Two-sided bounds on the four lowest ³Pᵉ levels of Fe²⁴⁺

Two electrons move in continuous space around a fixed nucleus of charge 26. In atomic units,
H = p₁²/2 + p₂²/2 − 26/r₁ − 26/r₂ + 1/r₁₂.
The ³Pᵉ sector has L = 1, even parity and antisymmetry in the positions of 1 and 2. It has no s orbitals, so its continuum starts at E∞ = −84.5, the 2p energy of Fe²⁵⁺. Enclose its lowest levels E₁ ≤ E₂ ≤ E₃ ≤ E₄, relative to the binding energies Bₖ = E∞ − Eₖ.

Bounds and the final ranges are rounded outwards (lower ends down, upper ends up). Gaps, shortfalls and percentages in the text come from the printed numbers, unless stated otherwise.

Dropping the repulsion. Removing the positive term 1/r₁₂ lowers every level and leaves the hydrogenic energies −338/n₁² − 338/n₂², of which those with both particles above 2p lie in the continuum. So E₁ ≥ −169.000 (2p²), E₂ ≥ −122.056 (2p3p), E₃ ≥ −105.625 (2p4p), E₄ ≥ −98.020 (2p5p) and E₅ ≥ −93.889 (2p6p). These products are antisymmetrized and coupled to L = 1. The radial functions begin 2p ∝ r exp(−13r), 3p ∝ r(1 − (13/3)r) exp(−(26/3)r), 4p ∝ r(1 − 6.5r + 8.45r²) exp(−6.5r) and 5p ∝ r(1 − 7.8r + 16.2r² − 9.37r³) exp(−5.2r).

Bazley's projection. Part of the repulsion can be put back: summed over the lowest j of these states, Cauchy–Schwarz gives 1/r₁₂ ≥ Σ |m⟩(D⁻¹)ₘₙ⟨n| with Dₘₙ = ⟨m|r₁₂|n⟩. For 2p², 2p3p, 2p4p and 2p5p,
D ≈ [0.278, −0.0746, −0.0289, −0.0169; −0.0746, 0.518, −0.137, −0.0547; −0.0289, −0.137, 0.909, −0.239; −0.0169, −0.0547, −0.239, 1.42],
D⁻¹ ≈ [3.80, 0.623, 0.244, 0.110; 0.623, 2.14, 0.382, 0.154; 0.244, 0.382, 1.22, 0.224; 0.110, 0.154, 0.224, 0.749],
whose diagonal keeps 89%, 85%, 84% and 79% of their mean repulsions 4.27, 2.51, 1.45 and 0.951. Adding such a matrix, unrounded, to the j energies and diagonalizing gives the bounds below, for some of the j tried. States left out keep their energies, and are named in brackets where they set a bound.
j | up to | E₁ ≥ | E₂ ≥ | E₃ ≥ | E₄ ≥ | E₅ ≥
1 | 2p² | −165.399 | −122.056 (2p3p) | −105.625 (2p4p) | −98.020 (2p5p) | −93.889 (2p6p)
2 | 2p3p | −165.260 | −120.041 | −105.625 (2p4p) | −98.020 (2p5p) | −93.889 (2p6p)
4 | 2p5p | −165.209 | −119.920 | −104.398 | −97.263 | −93.889 (2p6p)
5 | 2p6p | −165.201 | −119.907 | −104.377 | −97.220 | −93.358
6 | 2p7p | −165.196 | −119.899 | −104.366 | −97.204 | −93.327
16 | 2p17p | −165.185 | −119.883 | −104.347 | −97.180 | −93.297

Temple and Lehmann. Take the bound on E₅, rounded down, as ρ = −93.3. No level lies between E₄ and ρ, so (H − E₄)(H + 93.3) ≥ 0. Any ψ with ⟨H⟩ < −93.3 and variance σ² then gives E₄ ≥ ⟨H⟩ − σ²/(−93.3 − ⟨H⟩). Temple's bound uses the fourth Rayleigh–Ritz function, and Lehmann's the function that maximizes the right-hand side, among
ψ = AP(Ω) exp(−13r₁ − 5r₂) + AP(Ω − 2) exp(−15r₁ − 15r₂) − (1 ↔ 2),
where wⱼ = xⱼ + iyⱼ, A = w₁z₂ − z₁w₂, and each P(n) is any polynomial of degree n in r₁, r₂, r₁₂ (absent for n < 0). For φ = A exp(−13r₁ − 5r₂), with θᵢ the angle at particle i,
Hφ/φ ≈ −97 − 16/r₂ + 1/r₁₂,
[H, r₁₂]φ/φ ≈ −4/r₁₂ + 13 cos θ₁ + 5 cos θ₂,
so a factor 1 + 0.25r₁₂ cancels φ's pole at r₁₂ = 0. The table gives the Ritz upper bound, that function's variance, the two lower bounds, and the gap from Lehmann to Ritz.
Ω | terms | Ritz | σ² | Temple | Lehmann | gap/B₄ | seconds
1 | 4 | −61 | 2150 | – | – | – | 0.02
2 | 11 | −85 | 1690 | – | – | – | 0.05
3 | 23 | −97.0831 | 0.0522 | −97.097 | −97.0896 | 5.2e-4 | 0.1
4 | 42 | −97.08353 | 0.00423 | −97.0847 | −97.08435 | 6.5e-5 | 0.2
5 | 69 | −97.083538 | 5.99e-4 | −97.08370 | −97.08365 | 8.9e-6 | 0.4
7 | 154 | −97.0835389 | 1.71e-5 | −97.0835435 | −97.0835419 | 2.4e-7 | 1
Up to Ω = 2 the Ritz value exceeds −93.3, so no lower bound is given. Interval arithmetic certifies −97.0835419 ≤ E₄ ≤ −97.0835389, and the upper bound gives the scale B₄ ≈ 12.58.

A certificate of 11 terms:
ψ = (1 − 7.7287r₂ − 0.052346r₁₂ + 16.016r₂² − 9.5307r₂³ + 0.21165r₂²r₁₂ + 0.3772r₂⁴ − 0.14478r₂³r₁₂) A exp(−13r₁ − 5r₂) + (0.074682 + 0.25778r₁₂ + 1.1346r₂r₁₂) A exp(−15r₁ − 15r₂) − (1 ↔ 2)
has ⟨H⟩ ≈ −97.08325 and σ² ≈ 0.0312. Subtracting 0.0312/3.78325 gives E₄ ≥ −97.0915, which is 6.3e-4 B₄ short of the upper bound. Refitting without each term in turn, with unrounded coefficients, multiplies the shortfall by 84, 75, 2.9, 49, 19, 2.3, 1.3, 1.9, 2.1, 2.4, 1.2.

Where the slack in E₄ is. By quadrature, each range of the larger distance holds these shares of the Ritz function's probability and variance:
max(r₁, r₂) | probability at Ω = 5 | σ² at Ω = 3 | σ² at Ω = 5
below 0.08 | < 0.1% | 17.8% | 4.1%
0.08 to 0.3 | 2.7% | 65.0% | 48.6%
0.3 to 1 | 17.8% | 11.8% | 43.1%
1 to 4 | 79.5% | 5.4% | 4.2%
above 4 | < 0.1% | < 0.1% | < 0.1%

Level 3. The lower bound on E₄, rounded down, now serves as ρ = −97.09, with
ψ = AP(Ω) exp(−13r₁ − 6.2r₂) + AP(Ω − 2) exp(−15r₁ − 15r₂) − (1 ↔ 2). Its first term has Hφ/φ ≈ −103.72 − 13.6/r₂ + 1/r₁₂.
Ω | terms | Ritz | σ² | Temple | Lehmann | gap/B₃ | seconds
1 | 4 | −67 | 2170 | – | – | – | 0.02
2 | 11 | −104.1876 | 0.531 | −104.263 | −104.228 | 0.0021 | 0.04
3 | 23 | −104.1928 | 0.0443 | −104.1991 | −104.1975 | 2.4e-4 | 0.07
4 | 42 | −104.192904 | 0.00459 | −104.19356 | −104.19339 | 2.5e-5 | 0.2
5 | 69 | −104.1929107 | 6.02e-4 | −104.192996 | −104.192969 | 3.0e-6 | 0.4
7 | 154 | −104.19291137 | 2.19e-5 | −104.1929145 | −104.1929134 | 1.0e-7 | 2
Up to Ω = 1 the Ritz value exceeds −97.09, so no lower bound is given. So −104.1929134 ≤ E₃ ≤ −104.19291137, and the upper bound gives the scale B₃ ≈ 19.69.

A certificate of 10 terms:
ψ = (1 − 6.526r₂ − 0.06717r₁₂ + 8.838r₂² − 0.7913r₂³ + 0.1357r₂²r₁₂) A exp(−13r₁ − 6.2r₂) + (0.08986 + 0.2851r₁₂ + 1.894r₂r₁₂ − 0.2855r₁₂²) A exp(−15r₁ − 15r₂) − (1 ↔ 2)
has ⟨H⟩ ≈ −104.19253 and σ² ≈ 0.0420. Subtracting 0.0420/7.10253 gives E₃ ≥ −104.1985, which is 2.8e-4 B₃ short of the upper bound. Refitted without each term in turn, the shortfall grows by factors of 130, 110, 4.0, 47, 2.0, 2.7, 2.9, 3.5, 1.7, 1.2.

Lehmann's bound on E₃ at Ω = 5, with other proved values of ρ, each rounded down, and its shortfall from the upper bound −104.19291137:
level that ρ bounds, and how | ρ | E₃ ≥ | shortfall/B₃
E₄, no repulsion | −98.02 | −104.192979 | 3.4e-6
E₄, Bazley, j = 16 | −97.18 | −104.192970 | 3.0e-6
E₄, as above | −97.09 | −104.192969 | 2.9e-6
Lehmann's method can also skip a level. Bazley gives E₅ ≥ −93.3, and if (H − E)(H + 93.3) is negative on a two-dimensional space, then two levels lie in between, so E₃ > E. At Ω = 5 that gives E₃ ≥ −104.192949, and cuts the shortfall from 2.9e-6 to 1.9e-6 B₃.
Taking E∞ for ρ, as if no level lay between, would return −93, which exceeds the upper bound and is false.

Level 2. The lower bound on E₃, rounded down, now serves as ρ = −104.2, with
ψ = AP(Ω) exp(−13r₁ − 8.3r₂) + AP(Ω − 2) exp(−15r₁ − 15r₂) − (1 ↔ 2). Its first term has Hφ/φ ≈ −118.945 − 9.4/r₂ + 1/r₁₂.
Ω | terms | Ritz | σ² | Temple | Lehmann | gap/B₂ | seconds
1 | 4 | −119.5764 | 1.35 | −119.665 | −119.646 | 0.0020 | 0.02
2 | 11 | −119.5851 | 0.217 | −119.600 | −119.5951 | 2.8e-4 | 0.05
3 | 23 | −119.58565 | 0.0335 | −119.5879 | −119.5873 | 4.7e-5 | 0.1
4 | 42 | −119.585706 | 0.00398 | −119.58597 | −119.58590 | 5.5e-6 | 0.2
5 | 69 | −119.5857108 | 6.20e-4 | −119.585752 | −119.585740 | 8.3e-7 | 0.4
7 | 154 | −119.5857112 | 2.79e-5 | −119.5857131 | −119.5857125 | 3.7e-8 | 2
So −119.5857125 ≤ E₂ ≤ −119.5857112, and the upper bound gives the scale B₂ ≈ 35.09.

A certificate of 9 terms:
ψ = (r₁ − 0.455r₁₂ − 25.6r₂² − 1.89r₁² + 17r₂³) A exp(−13r₁ − 8.3r₂) + (3.97 + 17.7r₂ + 0.533r₁₂ + 12.8r₂r₁₂) A exp(−15r₁ − 15r₂) − (1 ↔ 2)
has ⟨H⟩ ≈ −119.5546 and σ² ≈ 0.764. Subtracting 0.764/15.3546 gives E₂ ≥ −119.605, which is 5.5e-4 B₂ short of the upper bound. Refitted without each term in turn, the shortfall grows by factors of 5.4, 1.9, 23, 2.1, 4.0, 95, 39, 1.2, 1.7.

What mattered for E₂. With the space at Ω = 5 restricted in one way at a time, the unrounded bounds lie this far from the unrounded Ritz value at Ω = 7, in units of B₂:
restriction | terms | Ritz above | Lehmann below
full space | 69 | 1.3e-8 | 8.0e-7
without exp(−15r₁ − 15r₂) | 56 | 1.8e-7 | 6.5e-6
no r₁₂ in P | 27 | 1.0e-4 | 4.6e-4
even powers of r₁₂ in P | 42 | 8.7e-6 | 2.4e-4
P linear in r₁₂ | 46 | 1.6e-6 | 4.0e-5
P quadratic in r₁₂ | 58 | 6.4e-8 | 3.1e-6
exact cusps for each exponential | 44 | 6.9e-8 | 2.7e-6

Level 1. The lower bound on E₂, rounded down, now serves as ρ = −119.6, with
ψ = AP(Ω) exp(−13r₁ − 17r₂) + AP(Ω − 2) exp(−29r₁ − 29r₂) − (1 ↔ 2). Its first term has Hφ/φ ≈ −229 + 8/r₂ + 1/r₁₂.
Ω | terms | Ritz | σ² | Temple | Lehmann | gap/B₁ | seconds
0 | 1 | −159 | 886 | −182 | −182 | 0.29 | 0.02
1 | 4 | −164.56 | 58.8 | −165.9 | −165.09 | 0.0066 | 0.02
2 | 11 | −164.770 | 1.81 | −164.811 | −164.781 | 1.4e-4 | 0.04
3 | 23 | −164.773647 | 0.0345 | −164.77442 | −164.77394 | 3.7e-6 | 0.09
5 | 69 | −164.77369939 | 8.30e-5 | −164.7737013 | −164.7737007 | 1.6e-8 | 0.4
So −164.7737007 ≤ E₁ ≤ −164.77369939, and the upper bound gives the scale B₁ ≈ 80.27.

A certificate of 8 terms:
ψ = (1 + 2.3r₂ + 2r₁ + 0.18r₁₂ + 5.8r₁r₂ + 1.6r₂r₁₂ − 0.41r₁₂² + 24r₁r₂²) A exp(−13r₁ − 17r₂) − (1 ↔ 2)
has ⟨H⟩ ≈ −164.77249 and σ² ≈ 0.149. Subtracting 0.149/45.17249 gives E₁ ≥ −164.7758, which is 2.6e-5 B₁ short of the upper bound. Refitted without each term in turn, the shortfall grows by factors of 2100, 21, 85, 3.0, 6.7, 3.8, 3.0, 35.

Uncertified moments of three trial functions for E₁, where a cusp is the mean logarithmic slope of ψ/A at contact:
function | Ritz, Ω = 2 | Lehmann, Ω = 2 | Ritz, Ω = 5
⟨r₁⟩ = ⟨r₂⟩ | 0.1949 | 0.1927 | 0.1951
⟨r₁₂⟩ | 0.2824 | 0.2790 | 0.2827
⟨1/r₁₂⟩ | 4.189 | 4.233 | 4.187
cusp in r₁ (Kato's value: −13) | −13.08 | −13.08 | −13.00
cusp in r₁₂ (Kato's value: 0.25) | 0.189 | 0.204 | 0.246

Larger spaces. Extra terms can go into a higher degree, or into tighter exponentials. With each ρ unchanged:
level | added to ψ | Ω | terms | Ritz | Lehmann | gap/Bₖ | seconds
E₁ | none | 11 | 489 | −164.773699436567 | −164.773699436606 | 4.9e-13 | 10
E₁ | AP(Ω − 3) exp(−87r₁ − 87r₂) | 10 | 451 | −164.773699436567 | −164.773699436584 | 2.1e-13 | 10
E₁ | AP(Ω − 3) exp(−87r₁ − 87r₂) + AP(Ω − 4) exp(−260r₁ − 260r₂) | 12 | 836 | −164.77369943656739 | −164.77369943656804 | 8.1e-15 | 50
E₂ | none | 11 | 489 | −119.585711283 | −119.585711299 | 4.6e-10 | 30
E₂ | AP(Ω − 3) exp(−45r₁ − 45r₂) | 10 | 451 | −119.58571128357 | −119.58571128443 | 2.5e-11 | 30
E₂ | AP(Ω − 3) exp(−45r₁ − 45r₂) + AP(Ω − 4) exp(−140r₁ − 140r₂) | 12 | 836 | −119.585711283579 | −119.585711283593 | 4.0e-13 | 100
E₃ | none | 11 | 489 | −104.192911388 | −104.192911417 | 1.5e-9 | 10
E₃ | AP(Ω − 3) exp(−45r₁ − 45r₂) | 10 | 451 | −104.1929113890 | −104.1929113908 | 9.1e-11 | 10
E₃ | AP(Ω − 3) exp(−45r₁ − 45r₂) + AP(Ω − 4) exp(−140r₁ − 140r₂) | 12 | 836 | −104.192911389036 | −104.192911389066 | 1.5e-12 | 60
E₄ | none | 11 | 489 | −97.083538950 | −97.083538990 | 3.2e-9 | 30
E₄ | AP(Ω − 3) exp(−45r₁ − 45r₂) | 10 | 451 | −97.0835389500 | −97.0835389530 | 2.4e-10 | 30
E₄ | AP(Ω − 3) exp(−45r₁ − 45r₂) + AP(Ω − 4) exp(−140r₁ − 140r₂) | 12 | 836 | −97.083538950072 | −97.083538950123 | 4.1e-12 | 100
Each level's first gap divided by its second is 2.3 for E₁, 18 for E₂, 16 for E₃ and 13 for E₄. The best bounds are −164.77369943656804 ≤ E₁ ≤ −164.77369943656739, −119.585711283593 ≤ E₂ ≤ −119.585711283579, −104.192911389066 ≤ E₃ ≤ −104.192911389036 and −97.083538950123 ≤ E₄ ≤ −97.083538950072.

Bazley's slack. At j = 16, with an eigenvector of about 1.00 2p² − 0.014 2p3p − 0.0045 2p4p − 0.0022 2p5p + …, the bound E₁ ≥ −165.185 falls short of the best upper bound by 0.0051 B₁. By the unrounded bounds, adding the single state 3p² recovers 1.1% of the shortfall, 3d² 3.4%, 3p4p 0.29%, 3d4d 1.3%, 4p² 0.023% and 4d² 0.14%. These gains needn't add, and these states together recover 8.6%.

What follows. Far out, the outer electron feels −25/r, so B = 312.5/ν² defines an effective quantum number ν. One unit of energy is about 27.211 eV, and the approximate values come from the lower ends. The last 3 columns show how far each lower bound falls short of the best upper one, divided by that level's scale.
k | Bₖ | ≈ Bₖ in eV | ν | no repulsion | Bazley | Lehmann
1 | 80.27369943656739 to 80.27369943656804 | 2180 | 1.973 to 1.974 | 0.053 | 0.0051 | 8.1e-15
2 | 35.085711283579 to 35.085711283593 | 955 | 2.984 to 2.985 | 0.070 | 0.0085 | 4.0e-13
3 | 19.692911389036 to 19.692911389066 | 536 | 3.983 to 3.984 | 0.073 | 0.0078 | 1.5e-12
4 | 12.583538950072 to 12.583538950123 | 342 | 4.983 to 4.984 | 0.074 | 0.0077 | 4.1e-12
A separate calculation by the same method puts the ¹S ground state between −659.907333226342 and −659.907333226326, so in this nonrelativistic model E₁ lies 495.133633789757 to 495.133633789775 above it, or about 13470 eV.